Weighted clusters for the spin-1/2 ring-exchange model on a bond-depleted square lattice, J = (0.2, 0.5, 1, 1), K = 0.5

Spins 1/2 sit on an infinite square lattice with 2/9 of its bonds removed. Its 2D cell has nine sites (A, B1 to B4, C1 to C4), and C4(0,1) is C4 shifted by (0,1) cells. Each cell's 14 bonds form four symmetry classes:
class 1, J₁ = 0.2: B1–B2, B1–B4, B2–B3, B3–B4 (making squares)
class 2, J₂ = 0.5: C1–C4, C2–C3 (making dimers)
class 3, J₃ = 1: B1–C4(0,1), B2–C3, B3–C1, B4–C2(−1,0) (making dimers)
class 4, J₄ = 1: A–C1, A–C2, A–C3(0,−1), A–C4(1,0) (making four-arm stars)
H = Σ J Sᵢ·Sⱼ + K Σ R counts each bond once, with K = 0.5 and ħ = 1. Each cell has a term R on the ring B1–B2–B3–B4. It is the cyclic permutation of the four spins plus its inverse. Bound the ground-state energy per site, e.

Bounds are rounded outwards (lower ones down, upper ones up). Unless stated otherwise, gaps and percentages come from the printed numbers.

Let c₁, c₂, c₃, c₄ be the means of ⟨S·S⟩ over each class and r that of ⟨R⟩ over the rings. Then e = (4/45)c₁ + (1/9)c₂ + (4/9)c₃ + (4/9)c₄ + (1/18)r. One bond has S·S = −3/4, 1/4 at total spin 0, 1, with levels −0.15, 0.05 in class 1; −0.375, 0.125 in class 2; −0.75, 0.25 in classes 3 and 4. R lies between −2 and 2. Term by term, e ≥ −(4/9) × 0.15 − (2/9) × 0.375 − (8/9) × 0.75 − (1/9) × 1 > −0.9278.

Any state bounds e from above. These repeat a unit along the given cell vectors, perhaps with commuting or disjoint gates on top, so that interval arithmetic can evaluate them on the infinite lattice.
optimized unit | repeated by | e ≤
18 unentangled spins | (1,1) (1,−1) | −0.2722
two 9-site clusters | (1,1) (1,−1) | −0.4141
two 9-site clusters joined by two 4-site, two 3-site and two 2-site gates | (1,1) (1,−1) | −0.4469

For Anderson's cluster bound, spread one cell's total couplings, 0.8 for c₁, 1 for c₂, 4 for c₃, 4 for c₄ and 0.5 for r, over the matching terms in a cluster, to make an operator W. Averaged over its symmetry copies, ⟨W⟩ = 9e in the ground state, so e ≥ λ/9 for its lowest eigenvalue λ. The weights can be tuned, and other terms added with weights that cancel over equivalent places, since neither changes that average. These are four of 34 clusters tried with tuned weights, each the best trade-off of bound and simplicity in its size range, except IV, picked as a weaker contrast:
I, B1 with its three neighbours and five further sites: B1, B2, B4, C4(0,1), B3, A(−1,1), C1(0,1), C3, A(0,1)
II, a hexagon with five of its seven neighbours: A, C1, B3, B2, C3, C2, B4, B1, B4(1,0), C4, C4(1,0)
III, a hexagon with its seven neighbours: A, C1, B3, B2, C3, C2, B4, B1, B4(1,0), C4, C4(1,0), A(0,1), C3(0,−1)
IV, C1 with its three neighbours and nine further sites: C1, A, B3, C4, B1(0,−1), B4, C2, C3(0,−1), A(−1,0), B2, C4(1,0), B2(0,−1), B1

The table has certified lower bounds on e, with the number of free weights in brackets. The gap is from a row's best bound to the best trial state's energy, relative to 0.4608, that state's depth below the infinite-temperature energy 1/72.
cluster | sites | bonds by class | equal weights | tuned weights | added pair terms | added four-site terms | gap | seconds
I | 9 | 4+1+2+3 | −0.5501 | −0.5164 (6) | −0.5118 (15) | −0.5096 (58) | 14% | 0.9
II | 11 | 4+2+3+3 | −0.5527 | −0.5031 (8) | −0.4938 (22) | not run | 10% | 0.6
III | 13 | 4+2+3+5 | −0.5345 | −0.4893 (10) | −0.4780 (37) | not run | 6.7% | 6
IV | 13 | 5+1+3+5 | −0.5537 | −0.4987 (10) | −0.4845 (37) | not run | 8.2% | 8
On III, tuned weights close 52% of the gap from −0.5345 and added pair terms 13%.

Number the sites of III from 1 to 13. Each row's terms share its weight evenly.
for | terms | equal weight | mean in a ground state of that W | tuned weight
c₁ | 3–4 | 0.2 | −0.005 | 0.67
c₁ | 3–7 | 0.2 | −0.133 | 0.27
c₁ | 4–8 | 0.2 | −0.196 | 0.01
c₁ | 7–8 | 0.2 | −0.562 | −0.15
c₂ | 2–10 | 0.5 | −0.331 | 0.3
c₂ | 5–6 | 0.5 | −0.065 | 0.7
c₃ | 2–3 | 4/3 | −0.528 | 2.01
c₃ | 4–5 | 4/3 | −0.481 | 1.61
c₃ | 6–9 | 4/3 | −0.719 | 0.38
c₄ | 1–2 | 0.8 | −0.225 | 1.42
c₄ | 1–6 | 0.8 | −0.141 | 0.89
c₄ | 1–11 | 0.8 | −0.464 | 0.53
c₄ | 1–13 | 0.8 | −0.464 | 0.53
c₄ | 5–12 | 0.8 | −0.456 | 0.63
r | 8–4–3–7 | 0.5 | −1.456 | 0.5
Equal weights let c₄ be −0.464 on 1–11 but −0.141 on the equivalent 1–6. Tuning gives these two terms the weights 0.53 and 0.89, and both means become −0.345 in a mixture of the tuned W's lowest states. For total Sᶻ = 1/2, 3/2, 5/2, 7/2, 9/2, W's lowest levels are −4.4032, −4.3886, −4.2852, −4.0622, −2.7063, and no other sector goes below the least of them. With these rounded weights, interval Cholesky factorization proves W ≥ −4.4032, so e ≥ −0.4893.

That optimum still tells apart operators that the lattice makes equivalent. Added terms equalize the sets (a), (b) and (c) in turn, each the best of up to four tried, using four of the 27 further free weights.
set | added terms | mean just before its turn | weight
(a) | S·S on 2–5 | −0.077 | 0.15
(a) | S·S on 10–13 | −0.411 | −0.15
(b) | S·S on 3–6 | −0.128 | 0.18
(b) | S·S on 7–10 | −0.133 | −0.01
(b) | S·S on 9–11 | −0.289 | −0.17
(c) | S·S on 3–11 | −0.143 | 0.13
(c) | S·S on 9–13 | −0.330 | −0.13
The 15 earlier weights are now 0.61, 0.27, 0.05, −0.13, 0.46, 0.54, 2.23, 1.33, 0.44, 1.44, 0.98, 0.52, 0.57, 0.49, 0.5. With this rounding, W ≥ −4.3524, so e ≥ −0.4836, a gain of 0.0057. With unrounded weights, the three steps bring 54%, 23% and 23% of the gain. The table's −0.4780 comes from a separate certificate, with all 37 free weights tuned to seven decimals.

The best lower bound is the table's entry for III with added pair terms, whose certificate isn't printed. So −0.4780 ≤ e ≤ −0.4469, which is 0.1747 to 0.2058 below the unentangled state's −0.2722. Diagonalizing 18 sites with periods (1,1) (1,−1) gives an uncertified −0.4701.
uncertified mean | optimum of cluster III | best trial state | difference × coefficient in e
c₁ | −0.1943 | −0.1804 | 0.0012
c₂ | −0.2051 | −0.1721 | 0.0037
c₃ | −0.5231 | −0.4994 | 0.0105
c₄ | −0.3273 | −0.3207 | 0.0029
r | −1.0777 | −0.8508 | 0.0126
The last column adds up to 0.0309, which differs from cluster III's gap of 0.0311 owing to rounding.

Retuning cluster III, without added terms, at other values of K gives these bounds, beside some of its uncertified means:
K | e ≥ | r
−0.1 | −0.4524 | 0.36
0.1 | −0.4524 | −0.38
0.3 | −0.4668 | −0.86
0.7 | −0.5172 | −1.35
0.9 | −0.5491 | −1.51
1.3 | −0.6210 | −1.71
Used as a trial state at another K, the original ground state has energy e + ((1/9)r)(K − 0.5), which can't be below that row's bound. Since e ≤ −0.4469, K = 1.3 gives r ≥ (−0.6210 + 0.4469)/(4/45) ≥ −1.959 and K = −0.1 gives r ≤ (−0.4524 + 0.4469)/(−1/15) ≤ 0.083.